Bounds from closed walks for the Hubbard model on the square lattice at n = 1

Spin-½ electrons move on an infinite two-dimensional lattice. The bond vectors, in the lattice basis, are (1,0), (0,1). Each site has four bonds.

  H = −Σ_bonds t T_ij + Σ_sites U d_i,

with T_ij = Σ_σ (c†_iσ c_jσ + h.c.), n_i = n_i↑ + n_i↓ and d_i = n_i↑ n_i↓. Here t = 1 and U = 6. There is n = 1 electron per site, and e is the ground-state energy per site. What do closed walks prove about e and ⟨d⟩?

Bounds are rounded outwards (lower ones down, upper ones up). Gaps come from the printed bounds.

The Langer–Mattis bound. The lattice is bipartite, so averaging over particle–hole conjugation makes every ⟨n_iσ⟩ = ½. Then b_iσ = (2n_i,−σ − 1)c_iσ has {b, b†} = 1 and ⟨{c, b†}⟩ = 0, so c and b obey Pauli's principle as two orbitals would. Since d = (c†b + b†c)/4 + n_σ/2, H is quadratic in them apart from U/4 per site, and a level ε of the hopping matrix gives the block [[ε, 0.75], [0.75, 0]] for each spin. Filling the negative levels gives
  e ≥ 1.5 − avg √(ε² + 2.25),
where avg is the mean over that matrix's spectrum. The Fermi sea in a staggered magnetic field ±Δ has ⟨d_i⟩ = ¼ − m_i², m_i being its staggered shift of ⟨n_i↑⟩. With |U|m² ≥ 2Δm − Δ²/|U|,
  e ≤ 1.5 + Δ²/6 − avg √(ε² + Δ²).

The band is ε = −2 cos k₁ − 2 cos k₂. Let w count the walks of j steps to each site. Then Σw², averaged over the start, is M_2j = avg ε^2j.
  From the origin, by j:
    1: 1 on (−1,0), (0,−1), (0,1), (1,0). Σw² = 4.
    2: 4 on (0,0); 2 on (−1,−1), (−1,1), (1,−1), (1,1); 1 on (−2,0), (0,−2), (0,2), (2,0). Σw² = 36.
    3: 9 on (−1,0), (0,−1), (0,1), (1,0); 3 on (−2,−1), (−2,1), (−1,−2), (−1,2), (1,−2), (1,2), (2,−1), (2,1); 1 on (−3,0), (0,−3), (0,3), (3,0). Σw² = 400.
    4: 36 on (0,0); 24 on 4 sites; 16 on 4 sites; 6 on 4 sites; 4 on 8 sites; 1 on 4 sites. Σw² = 4900.
    5: 100 on 4 sites; 50 on 8 sites; 25 on 4 sites; 10 on 8 sites; 5 on 8 sites; 1 on 4 sites. Σw² = 63504.
    6: 400 on (0,0); 300 on 4 sites; 225 on 4 sites; 120 on 4 sites; 90 on 8 sites; 36 on 4 sites; 20 on 4 sites; 15 on 8 sites; 6 on 8 sites; 1 on 4 sites. Σw² = 853776.
So M_2 = 4, M_4 = 36, M_6 = 400, M_8 = 4900, M_10 = 63504 and M_12 = 853776.

In x = ε², the square root has negative even derivatives and positive odd ones. So Gauss's quadrature overestimates its mean, and Radau's, with an extra node at x = 0, underestimates it.
  One Gauss node, at M_2: e ≥ 1.5 − √(4 + 2.25) ≥ −1.0000.
  One Radau node, at M_4/M_2 = 9 with weight M_2²/M_4 = 4/9, and Δ = 2.5: 1.5 + 25/24 − (5/9) × 2.5 − (4/9)√(9 + 6.25) gives e ≤ −0.5828.
More nodes are zeros of the orthogonal polynomials P_(j+1) = εP_j − a_j P_(j−1), with a_j = 4, 5, 3.8, 409/95, 30095/7771, ≈4.1692. Numbers marked ≈ are rounded from exact fractions, which the later steps use. An equation with ≈ has rounded coefficients, and the nodes solve the exact one. Each sum is of weight × square root, and its bound is certified from unrounded values.
  Gauss, to M_6: 5x² − 64x + 76 = 0 at 1.32457 and 11.47543; 0.73643 × 1.89065 + 0.26357 × 3.70478 ≈ 2.36880, so e ≥ −0.8688.
  Radau, to M_8, Δ = 2.5: 19x² − 325x + 1025 = 0 at 4.17084 and 12.93443; 0.39903 × 2.50000 + 0.43056 × 3.22813 + 0.17041 × 4.38000 ≈ 3.13387, so e ≤ −0.5922.
  Gauss, to M_10: 409x³ − 8580x² + 42339x − 24076 = 0 at 0.652158, 6.554285 and 13.771552; 0.580627 × 1.703572 + 0.298461 × 2.967202 + 0.120912 × 4.002693 ≈ 2.358708, so e ≥ −0.8588.
  Radau, to M_12, Δ = 2.5: x³ − 25.147x² + 174.83x − 283.78 ≈ 0 at 2.33397, 8.48728 and 14.32596; 0.31625 × 2.50000 + 0.37786 × 2.92984 + 0.21649 × 3.83892 + 0.08940 × 4.53607 ≈ 3.13431, so e ≤ −0.5926.
Walks of 16 steps give −0.8575 ≤ e ≤ −0.5926, and of 24 or 32 steps give −0.8573 ≤ e ≤ −0.5926, in <0.1 s. By Radau's rule the lower formula is at most −0.8572.

Anderson's bound instead spreads one cell of H − μN over equivalent terms of an operator h on the sites 01 02 10 11 12 21, numbered from 1, and takes its lowest level over all particle numbers. Sites are named by position, so 10 is the site at (1,0). The best weights, at μ = 2.91, round to
  h = −0.25(T_12 + T_25)/2 − 1.01(T_14 + T_45)/2 − 0.74(T_34 + T_46)/2 + 0.88(d_1 + d_5)/2 + 0.42 d_2 + 0.17(d_3 + d_6)/2 + 4.53 d_4 − 0.41(n_1 + n_5)/2 − 0.2 n_2 − 0.05(n_3 + n_6)/2 − 2.25 n_4.
With 0, 1, 2, … electrons the lowest levels are about 0.00, −2.57, −3.40, −3.64, −3.78, −3.880, −3.890, −3.845, −3.71, −3.54, −3.28, −2.42, 0.18. The proved minimum gives e ≥ −3.8900 + 2.91 = −0.9800. A separate certificate, not shown, has less rounded coefficients, and its own minimum over all particle numbers gives −0.9799.
Below, U varies, and the best bounds' gap is relative to |upper bound|.
U | Langer–Mattis | cluster | upper bound | gap
1.5 | −1.3354 | −1.6599 | −1.2481 | 7.0%
3 | −1.1325 | −1.3858 | −0.9465 | 20%
6 | −0.8573 | −0.9799 | −0.5926 | 45%
12 | −0.5580 | −0.5397 | −0.3224 | 67%
24 | −0.3152 | −0.2508 | −0.1651 | 52%
The cluster is better at U = 12 and 24. At large U the two formulas tend to −8/|U| and −4/|U|.

Thus, at U = 6, −0.8573 ≤ e ≤ −0.5926. The lower bound comes from walks of 32 steps, by a separate certificate that is not shown. Since e is concave in U with slope ⟨d⟩, the chord to U = 24 gives ⟨d⟩ ≥ (−0.2508 + 0.5926)/18 ≥ 0.018, and that to U = 1.5 gives ⟨d⟩ ≤ (−0.5926 + 1.3354)/4.5 ≤ 0.166. Uncertified, the lower formula's slope is 0.072, and a mean-field state with about the energy of the upper bound has 0.079.